A quantum dot of 19 unit cubes in three layers

Layer 1:
· · · ·
A B · ·
C D E F

Layer 2:
G H · ·
I J K L
M N O ·

Layer 3:
· · · ·
P Q R ·
· S · ·

Layers are stacked along z, with x to the right and y up the page. Bound the lowest eigenvalue λ of the continuum −∇² in the union of A to S, with ψ = 0 on its surface. Is the seven-point finite-difference eigenvalue a bound here?

Bounds are rounded outwards (lower ones down, upper ones up). Gaps come from the printed bounds.

Enlarging the dot lowers λ, so the enclosing 4×3×3 box gives λ ≥ π²(1/16 + 1/9 + 1/9) ≥ 2.810. The ball of the same volume 19, with a radius just under 1.6554, lies lower too (Faber–Krahn), so λ ≥ π²/1.6554² ≥ 3.601. Along a wall-to-wall chord of length ℓ, the kinetic energy is at least π²/ℓ² per unit probability. Summed over the axis-parallel chords through a point, 1/ℓ² is 1/16 + 1/9 + 1/9 = 41/144 in I and J; 1/9 + 1/9 + 1/9 = 1/3 in N; 1/16 + 1/9 + 1/4 = 61/144 in D; 1/9 + 1/9 + 1/4 = 17/36 in M and Q; 1/16 + 1/4 + 1/4 = 9/16 in C and K; 1/9 + 1/4 + 1/4 = 11/18 in A, B and O; and no less in E, F, G, H, L, P, R and S. So λ ≥ 41π²/144 ≥ 2.810.

A plane section, which costs at least its own lowest level (certified separately), can replace two of the chords. Each cube then pays for its section and for the chord normal to it.

normal | sections and their lower bounds | a cheapest cube | λ ≥
x | BDHJNQS 3.26; ACGIMP 4.31; EKOR 8.58; F, L 19.73 | D: 3.26 + π²/16 | 3.87
y | ABIJKLPQR 2.69; CDEFMNOS 3.21; GH 12.33 | I: 2.69 + π²/9 | 3.78
z | GHIJKLMNO 2.69; ABCDEF 4.69; PQRS 8.10 | I: 2.69 + π²/9 | 3.78

The inscribed 2×2×2 box ABCDIJMN gives λ ≤ 3π²/4 ≤ 7.403. A better trial state mixes the normalized ground states of four boxes, each extended by zero: u₁ on ABCDIJMN (2×2×2, level 7.403), u₂ on BDJNQS (1×2×3, level 13.44), u₃ on GHIJMN (2×3×1, level 13.44) and u₄ on IJKPQR (3×1×2, level 13.44). Where they overlap, (∫uᵢuⱼ, ∫∇uᵢ·∇uⱼ) is (0.486, 2.94) for u₁u₂ and u₁u₃; (0.154, 0.170) for u₁u₄; (0.348, 1.63) for u₂u₃, u₂u₄ and u₃u₄. These are rounded to the safe side, and ψ = 10u₁ + u₂ + u₃ + 2u₄ has ∫ψ² ≥ 135.08 and ∫|∇ψ|² ≤ 961.64, so λ ≤ 7.120.

Hersch's method gives each shared face its own number p, and adds p∫ψ² over that face to the energy on one side and −p∫ψ² on the other, which changes nothing in total. Each cube then separates into intervals with these Robin coefficients at their ends (∞ at walls), and λ is at least the lowest cube's level. The table gives each interval's two coefficients and its ground state, with rounded constants and coordinates measured within the cube, and adds up the exact levels, each rounded down.

cube | x ends: ground state | y | z | level ≥
A | (∞, −0.5): sin(1.17x) | (0.2, ∞): sin(1.69(1−y)) | (∞, −0.6): sin(1.05z) | 1.35 + 2.85 + 1.10 = 5.30
B | (0.5, ∞): sin(1.84(1−x)) | (−0.1, ∞): sin(1.50(1−y)) | (∞, −1.1): sinh(0.553z) | 3.37 + 2.26 − 0.31 = 5.32
C | (∞, −0.2): sin(1.43x) | (∞, −0.2): sin(1.43y) | (∞, −0.5): sin(1.17z) | 2.05 + 2.05 + 1.35 = 5.45
D | (0.2, 1.7): cos(1.15x − 0.17) | (∞, 0.1): sin(1.63y) | (∞, −0.5): sin(1.17z) | 1.31 + 2.66 + 1.35 = 5.32
E | (−1.7, 3.8): sinh(1.65(1−x) + 0.47) | (∞, ∞): sin(πy) | (∞, −1.5): sinh(1.29z) | −2.73 + 9.86 − 1.66 = 5.47
F | (−3.8, ∞): sinh(3.80(1−x)) | (∞, ∞): sin(πy) | (∞, ∞): sin(πz) | −14.42 + 9.86 + 9.86 = 5.30
G | (∞, −0.5): sin(1.17x) | (−2.4, ∞): sinh(2.36(1−y)) | (∞, ∞): sin(πz) | 1.35 − 5.56 + 9.86 = 5.65
H | (0.5, ∞): sin(1.84(1−x)) | (−2.8, ∞): sinh(2.78(1−y)) | (∞, ∞): sin(πz) | 3.37 − 7.72 + 9.86 = 5.51
I | (∞, −0.5): sin(1.17x) | (0.6, 2.4): sin(1.43(1−y) + 0.54) | (0.6, 2.1): sin(1.39(1−z) + 0.59) | 1.35 + 2.04 + 1.93 = 5.32
J | (0.5, 1.7): cos(1.29x − 0.37) | (0.2, 2.8): sin(1.29(1−y) + 0.43) | (1.1, 1.4): cos(1.43z − 0.66) | 1.66 + 1.66 + 2.04 = 5.36
K | (−1.7, 3.8): sinh(1.65(1−x) + 0.47) | (0.3, ∞): sin(1.74(1−y)) | (∞, 1.9): sin(2.27z) | −2.73 + 3.03 + 5.14 = 5.44
L | (−3.8, ∞): sinh(3.80(1−x)) | (∞, ∞): sin(πy) | (∞, ∞): sin(πz) | −14.42 + 9.86 + 9.86 = 5.30
M | (∞, −0.7): sin(0.921x) | (∞, −0.6): sin(1.05y) | (0.5, ∞): sin(1.84(1−z)) | 0.84 + 1.10 + 3.37 = 5.31
N | (0.7, 1.3): cos(1.29x − 0.50) | (∞, −0.2): sin(1.43y) | (0.5, 1.9): cos(1.32z − 0.36) | 1.65 + 2.05 + 1.75 = 5.45
O | (−1.3, ∞): sinh(0.978(1−x)) | (∞, −0.3): sin(1.35y) | (1.5, ∞): sin(2.17(1−z)) | −0.96 + 1.82 + 4.72 = 5.58
P | (∞, −1.1): sinh(0.553x) | (∞, ∞): sin(πy) | (−2.1, ∞): sinh(2.03(1−z)) | −0.31 + 9.86 − 4.12 = 5.43
Q | (1.1, 1.4): cos(1.43x − 0.66) | (1.4, ∞): sin(2.15(1−y)) | (−1.4, ∞): sinh(1.14(1−z)) | 2.04 + 4.61 − 1.31 = 5.34
R | (−1.4, ∞): sinh(1.14(1−x)) | (∞, ∞): sin(πy) | (−1.9, ∞): sinh(1.80(1−z)) | −1.31 + 9.86 − 3.24 = 5.31
S | (∞, ∞): sin(πx) | (∞, −1.4): sinh(1.14y) | (−1.9, ∞): sinh(1.80(1−z)) | 9.86 − 1.31 − 3.24 = 5.31

Hence λ ≥ 5.30, set by A, F and L, which beats the planes' 3.87. Subdividing tightens this. Each row below uses the optimal p on its grid for the lower bound, and Rayleigh–Ritz with piecewise triquadratic functions for the upper one. Graded parts grow as 1:3:5 from both ends.

parts per side | numbers p | functions | lower | upper | gap/upper | time
1 | 29 | 61 | 5.39 | 6.11 | 12% | 10 ms
2 equal | 344 | 811 | 5.55 | 6.01 | 7.7% | 40 ms
4 equal | 3200 | 8023 | 5.73 | 5.96 | 3.9% | 0.7 s
4 graded | 3200 | 8023 | 5.79 | 5.94 | 2.5% | 0.6 s
6 graded | 11304 | 28931 | 5.853 | 5.929 | 1.3% | 9.4 s

On a box, the seven-point Laplacian always underestimates λ. On this region it gives, in floating point:

spacing | inner points | eigenvalue | verdict
1/2 | 61 | 6.316 | too high
1/3 | 293 | 6.229 | too high
1/4 | 811 | 6.156 | too high
1/6 | 3161 | 6.073 | too high
1/8 | 8023 | 6.030 | too high

So it is not a lower bound here.